Model of an ion on its second red and first blue sidebands: lowest level of a sector

A doublet (σz = ±1, σ₊ = σ₋† = |↑⟩⟨↓|) couples to an untruncated oscillator a. In units of a's quantum,
H = a†a + 0.1σz + 0.2(a²σ₊ + a†²σ₋) + 0.2(a†σ₊ + aσ₋).
Enclose the lowest energy E among the states that H connects to |0,↓⟩ (no quanta).

Bounds are rounded outwards (lower ones down, upper ones up). Gaps, misses and percentage errors come from the printed numbers.

a²σ₊ annihilates |0,↓⟩, and a†σ₊ and a†²σ₋ alternately generate |0,↓⟩, |1,↑⟩, |3,↓⟩, |4,↑⟩, |6,↓⟩, …. In this chain d(n) = ⟨n|H|n⟩ and β(n) = ⟨n−1|H|n⟩², counting sites from 0.
|3j,↓⟩: d(2j) = 3j − 0.1, β(2j) = 0.04(3j)(3j−1).
|3j+1,↑⟩: d(2j+1) = (3j+1) + 0.1 = 3j + 1.1, β(2j+1) = 0.04(3j+1).
Thus d = −0.1, 1.1, 2.9, 4.1, 5.9, 7.1, 8.9, 10.1, … and β = 0, 0.04, 0.24, 0.16, 1.2, 0.28, 2.88, 0.4, ….

For any weight q > 0, a link can lower the energy by at most qψ(n)² + (β/q)ψ(n−1)², by a completed square. So H ≥ diag R, with R(n) = d(n) − q(n) − β(n+1)/q(n+1) and q(0) = 0. The weights q(2j) = 0.8(3j) and q(2j+1) = 0.8(3j+1) give
R(2j) = 3j − 0.1 − 0.8(3j) − 0.05 = 0.6j − 0.15,
R(2j+1) = 3j + 1.1 − 0.8(3j+1) − 0.05(3j+2) = 0.45j + 0.2.
So R = −0.15, 0.2, 0.45, 0.65, 1.05, … and E ≥ R(0) = −0.15.

Now keep sites 0 to 3 exact. Beyond site 3, R(n) ≥ R(4) = 1.05 ≥ x = −0.1348, so there the pivots of H − x, eliminated inwards by p(n) = d(n) − x − β(n+1)/p(n+1), are at least q(n). From q(4) = 4.8, rounding down:
p(3): 4.2348 − 1.2/4.8 → 3.9848
p(2): 3.0348 − 0.16/3.9848 → 2.9946
p(1): 1.2348 − 0.24/2.9946 → 1.1546
p(0): 0.0348 − 0.04/1.1546 → 0.0001
All are positive, so E ≥ −0.1348. The state ψ = (100, −17, 3) has Σψ² = 10298 and Σdψ² = −1000 + 317.9 + 26.1 = −656, and the links subtract 2(1700√0.04 + 51√0.24) ≥ 729.9, so ⟨H⟩ ≤ (−656 − 729.9)/10298 ≤ −0.1345.

The coupling lowers the level by S = d(0) − E ≈ 0.0346. Each row is a separate certificate, whose pivots keep more digits than the worked ones.
last site kept | lower (pivots) | upper (chain cut there) | gap/S | time
1 | −0.1353 | −0.1324 | 0.084 | 3 ms
2 | −0.134655 | −0.134616 | 0.0011 | 3 ms
3 | −0.1346471 | −0.1346451 | 5.8e-5 | 3 ms
4 | −0.134646653 | −0.134646639 | 4.0e-7 | 4 ms

The bound −0.15 misses by 44% of S, of which 69% is ⟨R⟩ − R(0) and 31% the dropped squares. Uncertified, ⟨a†a⟩ ≈ 0.0315 and ⟨σz⟩ ≈ −0.942.

Second-order perturbation theory about site 0 gives −0.1 − 0.04/1.2 ≈ −0.1333333, which is too high by 3.8% of S. Fourth order adds (0.04/1.2²)(0.04/1.2 − 0.24/3) ≈ −0.0012963, and the sum, −0.1346296, is too high by 0.049% of S.

With the couplings scaled by λ, new round weights, and the miss and S taken from each row's upper bound:
λ | bound from the least R | E | its miss/S
0.25 | −0.10313 | [−0.10209, −0.10208] | 50%
0.5 | −0.11250 | [−0.10842, −0.10841] | 49%
1.5 | −0.2000 | [−0.1818, −0.1817] | 22%
2 | −0.3000 | [−0.2550, −0.2549] | 29%
3 | −0.663 | [−0.515, −0.514] | 36%